Intermediate Hamiltonians for the Pöschl–Teller well in two dimensions

In the continuum in two dimensions, H = −∇² + V(r) (ħ = 1, mass ½), with V(r) = −12 sech²(r). Bound the lowest level E with m = 0 and with |m| = 1, by splitting off a solvable Coulomb Hamiltonian H₀ and projecting the rest on N functions. Errors, in brackets, are relative to the binding energy.

Bounds are rounded outwards (lower ones down, upper ones up), and the Sturmians' κ and Z in the safe direction. Errors come from the printed numbers.

Write H = H₀ + W with W > 0. By Cauchy–Schwarz, W ≥ Σ|i⟩(B⁻¹)ᵢⱼ⟨j| for any N functions, where Bᵢⱼ = ⟨i|1/W|j⟩. Bazley takes H₀'s lowest eigenstates, so the levels are bounded below by those of an N×N matrix, but capped at the first level of H₀ that is left out. Ritz's upper bound uses ⟨i|W|j⟩ in place of B⁻¹. Integrals and eigenvalues are enclosed in interval arithmetic, and errors are measured from the middle of a validated node count's interval. The tables give that matrix's lowest eigenvalue, the cap, and the resulting bounds.

For m = 0, −6.3267481 < E < −6.3267480, and the next level is between −0.2919 and −0.2918. The base potential −5.7/r leaves W = 5.7/r − 12 sech²(r). H₀'s levels begin −32.49, −3.61 and −1.2996, and its first two reduced radial functions are √r e^(−57r/10) and (1 − 19r/5)√r e^(−19r/10). In the first, ⟨1/W⟩ ≈ 0.0841571, whose inverse 11.8825 replaces ⟨W⟩ ≈ 53.4854. For N = 2, with normalized functions, B ≈ [[0.0841571, −0.109224], [−0.109224, 1.09178]] and B⁻¹ ≈ [[13.6556, 1.36613], [1.36613, 1.05261]].
N | matrix's lowest | cap | lower | Ritz | lower, next level
1 | −20.61 | −3.61 | −20.7 (227%) | 21.0 (432%) | −3.61 (1140%)
2 | −18.95 | −1.2996 | −19.0 (200%) | −3.97 (37%) | −2.45 (739%)
3 | −18.76 | −3249/4900 | −18.8 (197%) | −4.16 (34%) | −2.44 (736%)
4 | −18.70 | −361/900 | −18.7 (196%) | −4.22 (33%) | −2.44 (736%)
6 | −18.65 | −0.192249 | −18.7 (196%) | −4.26 (33%) | −2.43 (733%)

Bound Coulomb states are not complete, but the Sturmians Sₙ, which are √r e^(−κr) times Laguerre polynomials orthonormal in the weight 1/r, are. With a base −Z/r, they make H₀ + κ² diagonal, with entries 2κ(n + 0.5) − Z for n = 0, 1, …. Projecting W on Sₙ/r then proves E ≥ −κ² if that diagonal plus B⁻¹ is positive, and no omitted entry is negative. Any Z ≥ 5.4 keeps W positive, and Z is taken about as large as the omitted entries allow. The Ritz column uses its own κ, at which −κ² is its result. For N = 1, κ = 2.539 and Z = 7.6 give the entries −5.061 and 0.017, and B⁻¹ ≈ 5.06192 lifts the first to 0.00092. For N = 2, κ = 2.5191 and Z = 12.5 give the entries −9.9809, −4.9427 and 0.0955. Then B ≈ [[0.09746447, −0.01521361], [−0.01521361, 0.1174142]], and the sum [[0.491049, 1.35687], [1.35687, 3.74997]] has determinant 0.00032.
N | κ | Z | lower | Sturmian Ritz | time
1 | 2.539 | 7.6 | −6.45 (1.9%) | −4.75 (25%) | 80 ms
2 | 2.5191 | 12.5 | −6.346 (0.30%) | −6.270 (0.90%) | 0.2 s
3 | 2.51628 | 17 | −6.3317 (0.078%) | −6.303 (0.38%) | 0.4 s
4 | 2.51544 | 22 | −6.32744 (0.011%) | −6.3171 (0.15%) | 0.7 s
6 | 2.5153125 | 32 | −6.326797 (0.00077%) | −6.32659 (0.0025%) | 1.1 s
From below, one Sturmian beats the best result with six bound states.

For |m| = 1, −2.051161 < E < −2.051160. With the base −5.7/r, H₀'s levels begin −3.61, −1.2996 and −3249/4900, and its first two reduced radial functions are r^(3/2) e^(−19r/10) and (1 − 19r/25)r^(3/2) e^(−57r/50). In the first, ⟨1/W⟩ ≈ 1.101177, whose inverse 0.908119 replaces ⟨W⟩ ≈ 1.77540. For N = 2, with normalized functions, B ≈ [[1.101177, 0.1642473], [0.1642473, 0.6825029]] and B⁻¹ ≈ [[0.941930, −0.226680], [−0.226680, 1.51975]].
N | matrix's lowest | cap | lower | Ritz
1 | −2.702 | −1.2996 | −2.71 (32%) | −1.83 (11%)
2 | −2.686 | −3249/4900 | −2.69 (31%) | −1.83 (11%)
3 | −2.681 | −361/900 | −2.69 (31%) | −1.83 (11%)
4 | −2.678 | −0.268512 | −2.68 (31%) | −1.84 (10%)
6 | −2.676 | −0.1444 | −2.68 (31%) | −1.84 (10%)

The deeper base −21/r, tuned for N = 6, has the levels −49, −17.64 and −9. In its lowest state, ⟨1/W⟩ ≈ 0.01642904, whose inverse 60.8678 replaces ⟨W⟩ ≈ 87.0782. For N = 2, with normalized functions, B ≈ [[0.01642904, −0.006969764], [−0.006969764, 0.05267036]] and B⁻¹ ≈ [[64.4881, 8.53358], [8.53358, 20.1152]].
N | matrix's lowest | cap | lower | Ritz
1 | 11.87 | −17.64 | −17.7 (763%) | 38.1 (1960%)
2 | −1.749 | −9 | −9.00 (339%) | −1.39 (32%)
3 | −2.0684 | −49/9 | −5.45 (166%) | −2.030 (1.0%)
4 | −2.0685 | −441/121 | −3.65 (78%) | −2.031 (0.98%)
6 | −2.0688 | −1.96 | −2.069 (0.87%) | −2.034 (0.84%)
The cap sets the lower bound on E at N = 1, 2, 3 and 4.

With Sturmians, the entries are 2κ(n + 1.5) − Z. For N = 1, κ = 1.5 and Z = 7.4 give the entries −2.9 and 0.1, and B⁻¹ ≈ 2.90071 lifts the first to 0.00071. For N = 2, κ = 1.455 and Z = 10.1 give the entries −5.735, −2.825 and 0.085. Then B ≈ [[0.1727136, 0.01875745], [0.01875745, 0.1332966]], and the sum [[0.144791, −0.827402], [−0.827402, 4.79350]] has determinant 0.0095.
N | κ | Z | lower | Sturmian Ritz | time
1 | 1.5 | 7.4 | −2.25 (9.7%) | −1.63 (21%) | 0.1 s
2 | 1.455 | 10.1 | −2.118 (3.3%) | −1.94 (5.4%) | 0.3 s
3 | 1.4381 | 12.9 | −2.069 (0.87%) | −1.951 (4.9%) | 0.5 s
4 | 1.4345 | 15 | −2.0578 (0.32%) | −2.005 (2.3%) | 0.7 s
6 | 1.43244 | 21 | −2.05189 (0.036%) | −2.0490 (0.11%) | 1.1 s
From below, four Sturmians beat the best result with six bound states.